Bottom of the lowest band, from local energies, in a simple cubic lattice with space group P4₁32

A particle in the infinite continuum has H = −∇² + V, where

V = −C₁ − 0.8 C₂
C₁ = sin(x + y) + sin(x − y) + cyclic
C₂ = sin 2x sin y − sin 2x cos z + cyclic

Lengths are in units of a/2π and energies of (2πħ/a)²/2m, for a cube of side a. Reciprocal vectors G = (h, j, l) have integer entries, and |G|² = h² + j² + l². Bound the least energy E₀, which is measured from V's mean. “+ cyclic” adds the two images, under x → y → z → x, of all the terms before it in its sum.

Bounds are rounded outwards (lower ones down, upper ones up). Percentages come from the printed numbers.

Term by term V ≥ −(1×6 + 0.8×6) = −10.8, and subdividing the cell proves V ≥ v = −3.39. To improve on E₀ ≥ −3.39, write H = (∇ + ∇S)†·(∇ + ∇S) + ε, with S real and periodic. Here ε = V + ∇²S − |∇S|² is the local energy of exp(−S). The first term is nonnegative and annihilates exp(−S), so min ε ≤ E₀ ≤ max ε (Barta).

Build S from C₁ and C₂. Each symmetrized wave C below has −∇²C = tC, so its coefficient in ∇Cᵢ·∇Cⱼ is that in CᵢCⱼ times (tᵢ + tⱼ − t)/2.

wave | t | size at most
C₁ | 2 | 6
C₂ | 5 | 6
C₃ = cos x cos y cos z − sin x sin y sin z | 3 | 2
C₄ = sin 2x cos y sin z + cyclic | 6 | 3
C₅ = cos(2x + 2y) + cos(2x − 2y) + cyclic | 8 | 6
C₆ = cos 2x sin 2y sin z + sin 2x cos 2y cos z + cyclic | 9 | 6
C₇ = sin 3x cos y − cos 3x sin z + cyclic | 10 | 6
C₈ = cos 3x cos y cos z + sin 3x sin y sin z + cyclic | 11 | 6
C₉ = sin 2x sin 2y sin 2z | 12 | 1
C₁₀ = cos 3x sin 2y + sin 3x sin 2z + cyclic | 13 | 6
C₁₁ = sin 3x sin 2y cos z − cos 3x sin y sin 2z + cyclic | 14 | 6
C₁₂ = cos 4x + cos 4y + cos 4z | 16 | 3
C₁₃ = cos 4x sin y cos z + cyclic | 18 | 3
C₁₄ = sin(3x + 3y) + sin(3x − 3y) + cyclic | 18 | 6
C₁₅ = cos 4x cos 2y − cos 4x cos 2z + cyclic | 20 | 6

C₁² = 3 + 4 C₄ − (1/2) C₅, so |∇C₁|² = 6 − 4 C₄ + C₅
C₁C₂ = −3 C₃ − (3/2) C₂ − C₆ + C₈ − (1/2) C₁₀, so ∇C₁·∇C₂ = −6 C₃ − (3/2) C₂ + C₆ − 2 C₈ + (3/2) C₁₀
C₂² = 3/2 − (3/4) C₁ + 2 C₄ − (1/2) C₇ − 3 C₉ + C₁₁ − (1/2) C₁₂ + C₁₃ + (1/4) C₁₄ + (1/4) C₁₅, so |∇C₂|² = 15/2 − 3 C₁ + 4 C₄ + 3 C₉ − 2 C₁₁ + (3/2) C₁₂ − 4 C₁₃ − C₁₄ − (5/4) C₁₅

For S = s₁C₁ + s₂C₂, ε has mean −6 s₁² − 7.5 s₂², and its terms include C₁ times −1 − 2 s₁ + 3 s₂² and C₂ times −0.8 − 5 s₂ + 3 s₁s₂.

The coefficients −0.5 and −0.16 would make ∇²S cancel V. Tuned for a term-by-term estimate, S = −0.14 C₁ − 0.14 C₂ gives
ε = −0.2646 − 0.6612 C₁ − 0.0412 C₂ + 0.2352 C₃ − 0.0196 C₅ − 0.0392 C₆ + 0.0784 C₈ − 0.0588 C₉ − 0.0588 C₁₀ + 0.0392 C₁₁ − 0.0294 C₁₂ + 0.0784 C₁₃ + 0.0196 C₁₄ + 0.0245 C₁₅.
The waves add up to at most 6.743 in size, so E₀ ≥ −7.01, which is no better than v.

Tuned for the true minimum, S = −0.23 C₁ − 0.12 C₂ gives
ε = −0.4254 − 0.4968 C₁ − 0.1172 C₂ + 0.3312 C₃ + 0.154 C₄ − 0.0529 C₅ − 0.0552 C₆ + 0.1104 C₈ − 0.0432 C₉ − 0.0828 C₁₀ + 0.0288 C₁₁ − 0.0216 C₁₂ + 0.0576 C₁₃ + 0.0144 C₁₄ + 0.018 C₁₅.
Subdivision proves −1.71 ≤ ε ≤ 2.5 everywhere.

Since min ε is concave in S, it can be maximized numerically, and then proved by subdivision. The listed waves join S in order of their terms' sizes in the last ε above. The shortfall is measured from the upper end of −1.1695 ≤ E₀ ≤ −1.1694, which Ritz's method and a Schur complement give in 604 fully symmetric functions (the ground state is positive, so it has that symmetry).

waves in S | rounded coefficients of C₁, C₂ | E₀ ≥ | relative shortfall | time
C₁ and C₂ | −0.23, −0.12 | −1.70 | 45% | 0.3 s
+ C₃, C₈ | −0.29, −0.054 | −1.45 | 24% | 0.6 s
+ C₄, C₆, C₁₀ | −0.27, −0.15 | −1.38 | 18% | 0.7 s
+ C₅, C₇, C₉, C₁₁, C₁₂, C₁₃, C₁₄, C₁₅ | −0.36, −0.091 | −1.220 | 4.3% | 0.98 s

Second-order perturbation theory gives −1²×3/2 − 0.8²×(3/2)/5 ≈ −1.692, which is provably too low, by about 45% of |E₀|.

Scale V by λ, and compare the first row's bound and relative shortfall with those of the Schur complement on the 4 functions of least t, which lowers λV among the rest to a floor proved afresh for each λ. Barta's bounds use the unrounded coefficients.

λ | E₀ at most | floor of λV | rounded coefficients in S | Barta | Schur
0.25 | −0.09874 | −0.847 | −0.092, −0.038 | −0.2160 (119%) | −0.09894 (0.20%)
1 | −1.1694 | −3.39 | −0.23, −0.12 | −1.70 (45%) | −1.255 (7.3%)
4 | −8.25 | −13.6 | −0.50, −0.32 | −9.63 (17%) | −12.07 (46%)
16 | −42.3 | −54.2 | −1.0, −0.73 | −45.8 (8.3%) | −63.9 (51%)

Barta's bound is the higher only at λ = 4 and 16.